Levels of the one-dimensional well x⁴e^(−x²), from integrals of the potential

On the whole line, H = −d²/dx² − g v(x), with v = x⁴e^(−x²). Write its levels as −κ², with κ₁ > κ₂ > …. Bound κ₁ for g = 0.15, 0.5, 1.1, 2, 4 and 10, using only integrals of v and its derivatives. Relative errors are in brackets.

Bounds are rounded outwards (lower ones down, upper ones up). Percentages come from the printed numbers.

The Faddeev–Zakharov trace identities say that Σκ = I₁ + m₀, Σκ³ = I₃ − 3m₂, Σκ⁵ = I₅ + 5m₄ and Σκ⁷ = I₇ − 7m₆. The I are the Korteweg–de Vries integrals below, and mₙ = −∫₀^∞ kⁿ ln|t(k)| dk/π, where t is the transmission amplitude. Since |t| ≤ 1, the mₙ are moments of a positive measure, and dropping them gives bounds that alternate in direction.

Here v′ = (4x³ − 2x⁵)e^(−x²) and v″ = 2x²(6 − 9x² + 2x⁴)e^(−x²). Over the whole line, and enclosed in interval arithmetic,
∫v = 3√π/4 ≈ 1.3293404
∫v² = 105√2 √π/512 ≈ 0.5140546
∫v³ = 385√3 √π/5184 ≈ 0.22799814
∫v⁴ = 2027025√π/33554432 ≈ 0.10707403
∫v′² = 225√2 √π/512 ≈ 1.1015456
∫vv′² = 805√3 √π/7776 ≈ 0.3178156
∫v″² = 1467√2 √π/512 ≈ 7.182077

I₁ = (1/4)∫gv ≈ 0.3323351g
I₃ = (3/16)∫g²v² ≈ 0.09638524g²
I₅ = (5/32)∫(g³v³ − g²v′²/2) ≈ 0.03562471g³ − 0.08605825g²
I₇ = (35/256)∫(g⁴v⁴ − 2g³vv′² + g²v″²/5) ≈ 0.01463903g⁴ − 0.08690270g³ + 0.1963849g²

For g ≤ 1.1 there is exactly one level: I₁ > 0 requires one, a wall at x = 0 removes at most one, and a validated node count finds none on either side of it. So κ₁ lies above I₁ and I₅^(1/5) (if I₅ > 0), and below I₃^(1/3) and I₇^(1/7). Cauchy–Schwarz does better: m₂² ≤ m₀m₄ raises the lower bound, and m₄² ≤ m₂m₆ lowers the upper one. Errors are measured from the middle of the node count's interval.
- g = 0.15: the four integrals are about 0.0498503, 0.00216867, −0.00181608 and 0.00413277. So κ₁ is above 0.0498 (42%), and below 0.1295 (50%) and 0.457 (430%). Cauchy–Schwarz leaves 0.0511 (41%) to 0.1141 (32%), and node counting gives 0.08615 < κ₁ < 0.08616.
- g = 0.5: the four integrals are about 0.166168, 0.0240963, −0.0170615 and 0.0391483. So κ₁ is above 0.166 (28%), and below 0.289 (25%) and 0.630 (172%). Cauchy–Schwarz leaves 0.177 (24%) to 0.258 (11%), and node counting gives 0.2315 < κ₁ < 0.2316.
- g = 1.1: the four integrals are about 0.365569, 0.116626, −0.0567140 and 0.143391. So κ₁ is above 0.365 (11%), and below 0.489 (19%) and 0.758 (85%). Cauchy–Schwarz leaves 0.392 (4.3%) to 0.440 (7.4%), and node counting gives 0.4095 < κ₁ < 0.4096.

With any number of levels, κ₁³ ≤ I₃, κ₁⁷ ≤ I₇ and κ₁² ≥ I₅/I₃. If κ₁³ has to exceed I₃/2, then κ₁⁵ + (I₃ − κ₁³)^(5/3) ≥ I₅ is stronger.
- g = 2: the four integrals are about 0.664670, 0.385541, −0.0592353 and 0.324542. So κ₁ is below 0.728 (19%) and 0.852 (39%), with no lower bound as I₅ < 0. Node counting gives 0.6113 < κ₁ < 0.6114, and numerically κ ≈ 0.6113 and 0.3011, whose cubes make up 66% of I₃.
- g = 4: the four integrals are about 1.32934, 1.54216, 0.903049 and 1.32798. So κ₁ is below 1.156 (21%) and 1.042 (9.1%), and above 0.765 (20%). As I₁ exceeds the best upper bound, there are at least two levels. Node counting gives 0.9547 < κ₁ < 0.9548, and numerically κ ≈ 0.9547 and 0.7838, whose cubes make up 88% of I₃.
- g = 10: the four integrals are about 3.32335, 9.63852, 27.0189 and 79.1261. So κ₁ is below 2.13 (25%) and 1.87 (9.5%), and above 1.674 (2.0%). As I₁ exceeds the best upper bound, there are at least two levels. Node counting gives 1.7078 < κ₁ < 1.7079, and numerically κ ≈ 1.708 and 1.663, whose cubes make up 99% of I₃.